The scattering length of the Hulthén potential in the s wave, bounded by its Born series

In the continuum in three dimensions, H = −∇² + g v(r) (ħ = 1, mass ½), with v(r) = 1/(e^r − 1). At zero energy and ℓ = 0 the radial function R approaches 1 − a/r. How tightly do N Born terms confine a at g = 25 and g = −0.6, and what changes with ℓ = 1?

Bounds are rounded outwards (lower ones down, upper ones up), as is the limit on the eigenvalues x, but coefficients in formulas go to the nearest. Percentages, except shares of μ, come from the printed numbers.

In the Born series a = m₀g − m₁g² + m₂g³ − …, each order inserts v and the zero-energy Green function 1/max(r, s) once more. Piecewise Taylor polynomials enclose these nested integrals in 1.6 s:

m₀ = ∫ r² v dr ≈ 2.404114
m₁ ≈ 2.073856, m₂ ≈ 2.016699, m₃ ≈ 2.004017, m₄ ≈ 2.000988, m₅ ≈ 2.000245, m₆ ≈ 2.000061

These are moments of a positive measure μ on the eigenvalues x of the Birman–Schwinger kernel K = √v (−∇²)⁻¹ √v, and a = ∫ g dμ/(1 + gx). Here Tr K = π²/6 ≈ 1.6449 and Tr K² ≈ 1.0823, which exceeds each x², so 0 < x < 1/0.96. For g > −0.96, Jensen's inequality for dμ shows that 2.40411g/(1 + 0.862628g) is below a for repulsion and above it for attraction. For x dμ it gives a ≤ 2.40411g − 2.07386g²/(1 + 0.972439g). For (1 − 0.96x)dμ, whose mean is (m₁ − 0.96m₂)/(m₀ − 0.96m₁) ≈ 0.333545, it gives a ≥ 0.607847g/(1 + 0.333545g) + 1.79627g/(1 + 25g/24). With m₀m₂ − m₁² ≈ 0.54750, m₀m₃ − m₁m₂ ≈ 0.63554 and m₁m₃ − m₂² ≈ 0.088968, the two-point Gauss rule sharpens the first formula to (2.40411g + 0.716881g²)/(1 + 1.16082g + 0.162500g²). Decimals are shown rounded, while these formulas, the Born sums and the bounds use unrounded ones. The tables use such rules for N moments, fixing nodes at the ends of the range as needed (Radau, Lobatto), and gaps are relative to a as found by direct integration.

At g = 25 the series diverges, its radius being below m₀/m₁ ≈ 1.159:
N | Born sum | lower | upper | gap
1 | 60.10 | 2.22 | 60.2 | 1320%
2 | −1236 | 2.66 | 12.18 | 217%
3 | 30270 | 3.28 | 8.90 | 128%
4 | −752500 | 3.86 | 7.53 | 84%
5 | 1.879×10⁷ | 3.91 | 4.94 | 24%
6 | −4.696×10⁸ | 4.27 | 4.87 | 14%
7 | 1.174×10¹⁰ | 4.287 | 4.440 | 3.5%
Direct integration (uncertified) gives 4.380, so the upper bound has 86% of the slack at N = 4.

At g = −0.6 the sector has no bound state, since 0.6 < 0.96:
N | Born sum | lower | upper | gap
1 | −1.442 | −3.85 | −1.44 | 74%
2 | −2.189 | −3.44 | −2.99 | 14%
3 | −2.625 | −3.330 | −3.234 | 2.9%
4 | −2.884 | −3.295 | −3.2717 | 0.71%
5 | −3.040 | −3.2753 | −3.273195 | 0.064%
6 | −3.133 | −3.27339 | −3.2732723 | 0.0036%
Direct integration (uncertified) gives −3.2732741, so the four-term sum misses by 12% and the Gauss rule by 0.048%.

With ℓ = 1, R approaches r − a/r²:
m₀ = ∫ r⁴ v dr/3 ≈ 8.295422
m₁ ≈ 0.6952254, m₂ ≈ 0.1003313, m₃ ≈ 0.01696432
Now Tr K = π²/18 ≈ 0.54831 and Tr K² ≈ 0.050352, so 0 < x < 1/4.4. For g > −4.4, 6.65563g/(1 + 0.0484620g) + 1.63979g/(1 + 5g/22) ≤ a ≤ 8.29542g − 0.695225g²/(1 + 0.144315g). At g = 25 that is 81.3 ≤ a ≤ 113.1, around the integrated 95.3, a gap of 33% instead of 128%. The Gauss rule (8.29542g + 0.991983g²)/(1 + 0.203390g + 0.00495103g²) gives a ≥ 90.1. Numerically, the largest x is 1/5.306 instead of 1/1.000, and its share of μ 28% instead of 83%.